Which solvable potential comes closest to a linear potential with a Yukawa centre?

In the continuum in three dimensions, H = −∇² + V(r) (ħ = 1, mass ½), with V(r) = r − e^(−0.5r)/r. With n radial nodes, bound the levels (n = 0, ℓ = 0), (n = 0, ℓ = 1), (n = 0, ℓ = 2) and (n = 1, ℓ = 1) by pointwise comparison with solvable potentials. Errors, in brackets, are relative to the kinetic energy.

Bounds are rounded outwards (lower ones down, upper ones up). Errors and the gap come from the printed numbers.

Let U be V plus the centrifugal term. If U − W ≥ c everywhere, min–max puts each level above c plus W's level, and U − W ≤ c puts it below. Each c is proved in interval arithmetic, for rounded parameters. Only some of the forms tried are listed. On each side the last is the best, leaving aside any that barely improves on a simpler one. Errors are measured from the middle of the node count's interval.

For n = 0, ℓ = 0, U = r − e^(−0.5r)/r, and a validated node count gives 1.770 < E < 1.771, with a kinetic energy near 1.12.
- The Coulomb form, W = s(s − 1)/r² − b/r, has the level −b²/(2n + 2s)². With s = 1 and b = 1.94: W = −1.94/r and U − W ≥ 2.333, tightest at r ≈ 1.0. Adding −(1.94/2)² ≈ −0.941 gives E ≥ 1.39 (34%).
- The Pöschl–Teller form, W = α²s(s − 1)/sinh²(αr) − α²b(b + 1) sech²(αr), has the level −α²(b − s − 2n)² if b > s + 2n. With α = 0.73, s = 0.77 and b = 2.02: W = −0.09437659/sinh²(0.73r) − 3.25090316 sech²(0.73r) and U − W ≥ 2.409, tightest at r ≈ 0.37 and 1.6. Adding −(0.73·1.25)² ≈ −0.833 gives E ≥ 1.57 (18%).
- From below, the search found no gain from moving s away from 1 in the Coulomb form.
- The oscillator form, W = s(s − 1)/r² + b²r², has the level b(4n + 2s + 1). With s = 1 and b = 0.687: W = 0.471969r² and U − W ≤ 0.124, tightest at r ≈ 1.5. Adding 0.687·3 ≈ 2.061 gives E ≤ 2.19 (37%).
- The trigonometric Rosen–Morse form, W = s(s − 1)α²/sin²(αr) − bα cot(αr), has the level −b²/(2n + 2s)² + α²(n + s)² inside a wall at π/α. With α = 0.86, s = 1.12 and b = 1.67: W = 0.09940224/sin²(0.86r) − 1.4362 cot(0.86r) and U − W ≤ 1.508, tightest at r ≈ 0.48 and 1.8. Adding 0.9632² − (1.67/2.24)² ≈ 0.372 gives E ≤ 1.88 (9.8%).
- From above, the search found no gain from moving s away from 1 in the oscillator form.
The gap is 28%. This is how far the two best curves lie from U:
r | 0.3 | 0.67 | 1.2 | 2 | 2.8
probability inside r | 2% | 15% | 48% | 86% | 98%
Pöschl–Teller, below | 0.058 | 0.140 | 0.067 | 0.061 | 0.520
trigonometric Rosen–Morse, above | 0.161 | 0.030 | 0.042 | 0.009 | 0.611

For n = 0, ℓ = 1, U = r − e^(−0.5r)/r + 2/r², and a validated node count gives 3.1410 < E < 3.1411, with a kinetic energy near 1.27.
- Coulomb, with s = 2 and b = 4.3: W = 2/r² − 4.3/r and U − W ≥ 3.959, tightest at r ≈ 1.9. Adding −(4.3/4)² ≈ −1.156 gives E ≥ 2.80 (27%).
- Pöschl–Teller, with α = 0.29, s = 1.76 and b = 7: W = 0.11249216/sinh²(0.29r) − 4.7096 sech²(0.29r) and U − W ≥ 5.4204, tightest at r ≈ 1.1 and 2.8. Adding −(0.29·5.24)² ≈ −2.3092 gives E ≥ 3.111 (2.4%).
- Oscillator, with s = 2 and b = 0.506: W = 2/r² + 0.256036r² and U − W ≤ 0.81, tightest at r ≈ 2.2. Adding 0.506·5 ≈ 2.530 gives E ≤ 3.34 (16%).
- Trigonometric Rosen–Morse, with α = 0.5, s = 2.41 and b = 4.07: W = 0.849525/sin²(0.5r) − 2.035 cot(0.5r) and U − W ≤ 2.4433, tightest at r ≈ 1.2 and 2.8. Adding 1.205² − (4.07/4.82)² ≈ 0.7390 gives E ≤ 3.183 (3.3%).

For n = 0, ℓ = 2, U = r − e^(−0.5r)/r + 6/r², and a validated node count gives 4.1285 < E < 4.1286, with a kinetic energy near 1.50.
- Coulomb, with s = 3 and b = 7.04: W = 6/r² − 7.04/r and U − W ≥ 5.201, tightest at r ≈ 2.5. Adding −(7.04/6)² ≈ −1.377 gives E ≥ 3.82 (21%).
- Pöschl–Teller, with α = 0.2, s = 2.71 and b = 12.1: W = 0.185364/sinh²(0.2r) − 6.3404 sech²(0.2r) and U − W ≥ 7.6406, tightest at r ≈ 1.8. Adding −(0.2·9.39)² ≈ −3.5269 gives E ≥ 4.113 (1.0%).
- Oscillator, with s = 3 and b = 0.436: W = 6/r² + 0.190096r² and U − W ≤ 1.222, tightest at r ≈ 2.8. Adding 0.436·7 ≈ 3.052 gives E ≤ 4.28 (10%).
- Trigonometric Rosen–Morse, with α = 0.38, s = 3.65 and b = 6.79: W = 1.396709/sin²(0.38r) − 2.5802 cot(0.38r) and U − W ≤ 3.0933, tightest at r ≈ 1.7 and 3.5. Adding 1.387² − (6.79/7.3)² ≈ 1.0586 gives E ≤ 4.152 (1.6%).

For n = 1, ℓ = 1, U = r − e^(−0.5r)/r + 2/r², and a validated node count gives 4.7264 < E < 4.7265, with a kinetic energy near 1.73.
- Coulomb, with s = 2 and b = 7.04: W = 2/r² − 7.04/r and U − W ≥ 5.201, tightest at r ≈ 2.5. Adding −(7.04/6)² ≈ −1.377 gives E ≥ 3.82 (52%).
- Pöschl–Teller, with α = 0.22, s = 1.73 and b = 11: W = 0.06112436/sinh²(0.22r) − 6.3888 sech²(0.22r) and U − W ≥ 7.2302, tightest at r ≈ 1.1 and 4.0. Adding −(0.22·7.27)² ≈ −2.5581 gives E ≥ 4.672 (3.1%).
- Oscillator, with s = 2 and b = 0.395: W = 2/r² + 0.156025r² and U − W ≤ 1.544, tightest at r ≈ 3.3. Adding 0.395·9 ≈ 3.555 gives E ≤ 5.10 (22%).
- Trigonometric Rosen–Morse, with α = 0.4, s = 2.63 and b = 5.75: W = 0.685904/sin²(0.4r) − 2.3 cot(0.4r) and U − W ≤ 3.339, tightest at r ≈ 1.1 and 4.1. Adding 1.452² − (5.75/7.26)² ≈ 1.48102 gives E ≤ 4.821 (5.5%).

By these comparisons, the step from (n = 0, ℓ = 2) up to (n = 1, ℓ = 1) is between 0.52 and 0.71, which proves their order.